Twelve impenetrable particles of unequal masses

Point particles of masses 2, 1, 2, 1, 1, 6, 2, 2, 6, 2, 2 and 6 keep that order in a hard box of length 1. H = −Σ(1/mᵢ)∂ᵢ², and ψ vanishes at every contact, so this is a billiard in a 12-simplex. Bound its ground energy E, in units of π².

Bounds are rounded outwards (lower ones down, upper ones up). Percentages come from the printed bounds.

Equal masses m are free fermions with E = 650/m, and adding mass lowers E, so 325/3 ≤ E ≤ 650.

Let s₀, …, s₁₂ be the gaps. Their product φ is positive, and its local energy Hφ/φ, whose minimum is a lower bound (Barta), is 1/(s₀s₁) + 2/(s₁s₂) + 1/(s₂s₃) + 2/(s₃s₄) + 2/(s₄s₅) + 1/(3s₅s₆) + 1/(s₆s₇) + 1/(s₇s₈) + 1/(3s₈s₉) + 1/(s₉s₁₀) + 1/(s₁₀s₁₁) + 1/(3s₁₁s₁₂). Apply AM–GM with the weights (7, 7, 5, 7, 8, 2, 6, 6, 3, 6, 5, 5)/67. The resulting monomial is least at s = (7, 14, 12, 12, 15, 10, 8, 12, 9, 9, 11, 10, 5)/134, so π²E ≥ 8×67³/(5⁵·7²¹·8¹⁶·9¹⁸·10³⁰·11¹¹·12⁵⁶·14²¹·15¹⁵·18³·30⁵)^(1/67), or E ≥ 194.1.

Dropping the kinetic energy of every (k + 1)-th particle turns it into a wall that may stand anywhere. A block between walls costs e/length², and by Hölder the blocks together cost at least (Σ∛e)³. Unequal blocks are triangles and tetrahedra, certified by finite elements. Their e and all cube roots are rounded down.

k | frozen particles | blocks' masses and e | cost
1 | 1, 3, 5, 7, 9, 11 | (1) 1; (1) 1; (6) 1/6; (2) 1/2; (2) 1/2; (6) 1/6 | (1 + 1 + 0.550 + 0.793 + 0.793 + 0.550)³ ≥ 102.8
1 | 2, 4, 6, 8, 10, 12 | (2) 1/2; (2) 1/2; (1) 1; (2) 1/2; (6) 1/6; (2) 1/2 | (0.793 + 0.793 + 1 + 0.793 + 0.550 + 0.793)³ ≥ 105.2
2 | 1, 4, 7, 10 | (1, 2) 3.643; (1, 6) 2.475; (2, 6) 1.555; (2, 6) 1.555 | (1.538 + 1.352 + 1.158 + 1.158)³ ≥ 141.0
2 | 2, 5, 8, 11 | (2) 1/2; (2, 1) 3.643; (6, 2) 1.555; (6, 2) 1.555; (6) 1/6 | (0.793 + 1.538 + 1.158 + 1.158 + 0.550)³ ≥ 140.3
2 | 3, 6, 9, 12 | (2, 1) 3.643; (1, 1) 5; (2, 2) 5/2; (2, 2) 5/2 | (1.538 + 1.709 + 1.357 + 1.357)³ ≥ 211.8
3 | 1, 5, 9 | (1, 2, 1) 11.72; (6, 2, 2) 5.063; (2, 2, 6) 5.063 | (2.271 + 1.717 + 1.717)³ ≥ 185.6
3 | 2, 6, 10 | (2) 1/2; (2, 1, 1) 11.25; (2, 2, 6) 5.063; (2, 6) 1.555 | (0.793 + 2.240 + 1.717 + 1.158)³ ≥ 206.2
3 | 3, 7, 11 | (2, 1) 3.643; (1, 1, 6) 8.718; (2, 6, 2) 5.418; (6) 1/6 | (1.538 + 2.058 + 1.756 + 0.550)³ ≥ 205.5
3 | 4, 8, 12 | (2, 1, 2) 8.892; (1, 6, 2) 7.398; (6, 2, 2) 5.063 | (2.071 + 1.948 + 1.717)³ ≥ 188.7

Each particle moves in k of its k + 1 rows, so E ≥ 102.8 + 105.2 ≥ 208.0, E ≥ (141.0 + 140.3 + 211.8)/2 ≥ 246.5 and E ≥ (185.6 + 206.2 + 205.5 + 188.7)/3 ≥ 262.0. From above, try Πsᵃ, with a power a for each gap.

gap | adjacent Σ1/m | a | Σ(1/m)/(2a − 1) | mean s
s₀ | 1/2 | 5/4 | 1/3 | 3.5/51 = 0.069
s₁ | 1/2 + 1 = 3/2 | 7/4 | 3/5 | 4.5/51 = 0.088
s₂ | 1 + 1/2 = 3/2 | 7/4 | 3/5 | 4.5/51 = 0.088
s₃ | 1/2 + 1 = 3/2 | 7/4 | 3/5 | 4.5/51 = 0.088
s₄ | 1 + 1 = 2 | 2 | 2/3 | 5/51 = 0.098
s₅ | 1 + 1/6 = 7/6 | 3/2 | 7/12 | 4/51 = 0.078
s₆ | 1/6 + 1/2 = 2/3 | 5/4 | 4/9 | 3.5/51 = 0.069
s₇ | 1/2 + 1/2 = 1 | 3/2 | 1/2 | 4/51 = 0.078
s₈ | 1/2 + 1/6 = 2/3 | 5/4 | 4/9 | 3.5/51 = 0.069
s₉ | 1/6 + 1/2 = 2/3 | 5/4 | 4/9 | 3.5/51 = 0.069
s₁₀ | 1/2 + 1/2 = 1 | 3/2 | 1/2 | 4/51 = 0.078
s₁₁ | 1/2 + 1/6 = 2/3 | 5/4 | 4/9 | 3.5/51 = 0.069
s₁₂ | 1/6 | 1 | 1/6 | 3/51 = 0.059

With Σ(2a + 1) = 51 and the fourth column's sum, Dirichlet's integral gives π²E ≤ 50×49×(1139/180)/4. A polynomial factor improves on it:

degree | terms | E ≤ | excess over 262.0 | time
0 | 1 | 392.7 | 50% | 9 ms
1 | 13 | 386.7 | 48% | 10 ms
2 | 91 | 358.8 | 37% | 20 ms
3 | 455 | 350.1 | 34% | 0.7 s

So 262.0 ≤ E ≤ 350.1, where the lower bound is that of k = 3. The last trial state has the mean gaps (0.063, 0.091, 0.091, 0.092, 0.101, 0.083, 0.069, 0.079, 0.069, 0.069, 0.078, 0.068, 0.047).